Quantum bond vibrations in a C₁₆H₁₀⁻ skeleton with one four-membered ring, one five-membered ring, one six-membered ring and one eight-membered ring

In a Su–Schrieffer–Heeger model without Coulomb terms, 17 π electrons in all, each of spin ½, move on 16 carbon atoms, bonded along 1–2–3–4–5–6–1, 3–14–15–16–13–14, 4–9–10–11–12–13, 5–7–8–9. The one-electron matrix h has −t on each of the 19 bonds, and each t is the coordinate of its own untruncated oscillator, with the potential (t − 1)²/κ and the quantum ω. In units of an unstrained bond's hopping, κ = 0.8 and ω = 0.05. Enclose the ground energy E, counted from the free oscillators' zero-point energy.

Bounds are rounded outwards (lower ones down, upper ones up), and both terms of a bond's energy are rounded so as to lower it. The tables' gaps come from the printed numbers.

At t = 1, det(x + h) = x¹⁶ − 19x¹⁴ + 141x¹² − 2x¹¹ − 523x¹⁰ + 22x⁹ + 1030x⁸ − 82x⁷ − 1052x⁶ + 128x⁵ + 496x⁴ − 80x³ − 79x² + 12x + 1. The occupied Hückel levels are −2.522, −2.182, −1.781, −1.359, −1.309, −0.774, −0.602, −0.225, 0.061, the last singly, which give −21.447. A Lewis structure that doubles 1–6, 2–3, 4–5, 7–8, 9–10, 11–12, 13–16, at t = 1.8, gives E ≤ −7·2.8 = −19.6.

At any geometry the electrons' energy is at least −tr|X| + μ, with X = h − μ, and tr|X| ≤ tr(A + XA⁻¹X)/2 for every matrix A > 0. That is quadratic in the t's, so H lies above a set of softened harmonic oscillators. For μ = 0 and a diagonal A, each atom adds −A/2. A bond gains −ct², with c the mean of 1/A on its two atoms, and its ground energy is −c/(1 − κc) + (ω/2)(√(1 − κc) − 1).
A = 2.3, as in McClelland's bound, gives E ≥ −16·1.15 − 19(0.6667 + 0.0049) = −31.1604. Better, take A = 2.2 on the ten atoms with two bonds and 2.6 on the six atoms with three bonds:
six bonds of type 2–2: c = 5/11, 1 − κc = 7/11, energy −0.7143 − 0.0051
eight bonds of type 2–3: c = 60/143, 1 − κc = 95/143, energy −0.6316 − 0.0047
five bonds of type 3–3: c = 5/13, 1 − κc = 9/13, energy −0.5556 − 0.0042
So E ≥ −(10·2.2 + 6·2.6)/2 − 6·0.7194 − 8·0.6363 − 5·0.5598 = −31.0058.

From above, relaxing the bonds to t = 1 + κp, with p the bond order, moves the levels to −3.60, −3.10, −2.66, −2.05, −1.91, −1.14, −0.97, −0.44, 0.13, at an elastic cost of 5.107. From the unrounded levels, that determinant gives E ≤ −26.501, and mixing in states with one phonon and one electron–hole pair gives E ≤ −26.543 (40 ms). The tables give upper minus lower bound relative to the upper bound's gain over Hückel, here 5.096. The choice A = |X|, with μ at the Fermi level, makes the inequality exact at one geometry, but here μ lies on the half-filled level, so |X| is singular. The first two rows are worked above, and the last bound is a separate certificate with a full matrix A.
A | E ≥ | gap
a number | −31.1604 | 91%
by number of bonds | −31.0058 | 88%
optimized (0.5 s) | −26.926 | 7.5%

The optimized A leaves frequencies of 0.03 to 0.84 times ω. Against the determinant it loses 0.425, 59% of that in the potential's minimum and 41% in zero-point energy, while the phonon admixture gains 0.042. Uncertified:
bonds | relaxed t | mean t in the lower bound
1–2 | 1.53 | 1.51
1–6 | 1.53 | 1.55
2–3 | 1.46 | 1.49
3–4, 9–10 | 1.37 | 1.39
3–14 | 1.45 | 1.39
4–5 | 1.42 | 1.42
4–9 | 1.43 | 1.40
5–6 | 1.46 | 1.45
5–7 | 1.39 | 1.39
7–8 | 1.60 | 1.59
8–9 | 1.43 | 1.43
10–11 | 1.63 | 1.59
11–12 | 1.37 | 1.41
12–13 | 1.64 | 1.58
13–14 | 1.16 | 1.23
13–16 | 1.34 | 1.31
14–15 | 1.44 | 1.41
15–16 | 1.54 | 1.54

one change | range of relaxed t | E ≥, optimized A | E ≤ | gap
ω = 0.03 | as above | −26.857 | −26.527 | 6.5%
ω = 0.3 | as above | −27.744 | −26.714 | 20%
ω = 0.5 | as above | −28.330 | −26.823 | 28%
ω = 1 | as above | −29.641 | −27.034 | 47%
κ = 0.1 | 1.03 to 1.07 | −22.155 | −22.081 | 12%
κ = 0.2 | 1.05 to 1.15 | −22.832 | −22.715 | 9.2%
κ = 0.3 | 1.07 to 1.22 | −23.507 | −23.351 | 8.2%
κ = 1.2 | 1.23 to 2.01 | −29.711 | −29.123 | 7.7%
κ = 1.5 | 1.30 to 2.31 | −31.818 | −31.080 | 7.7%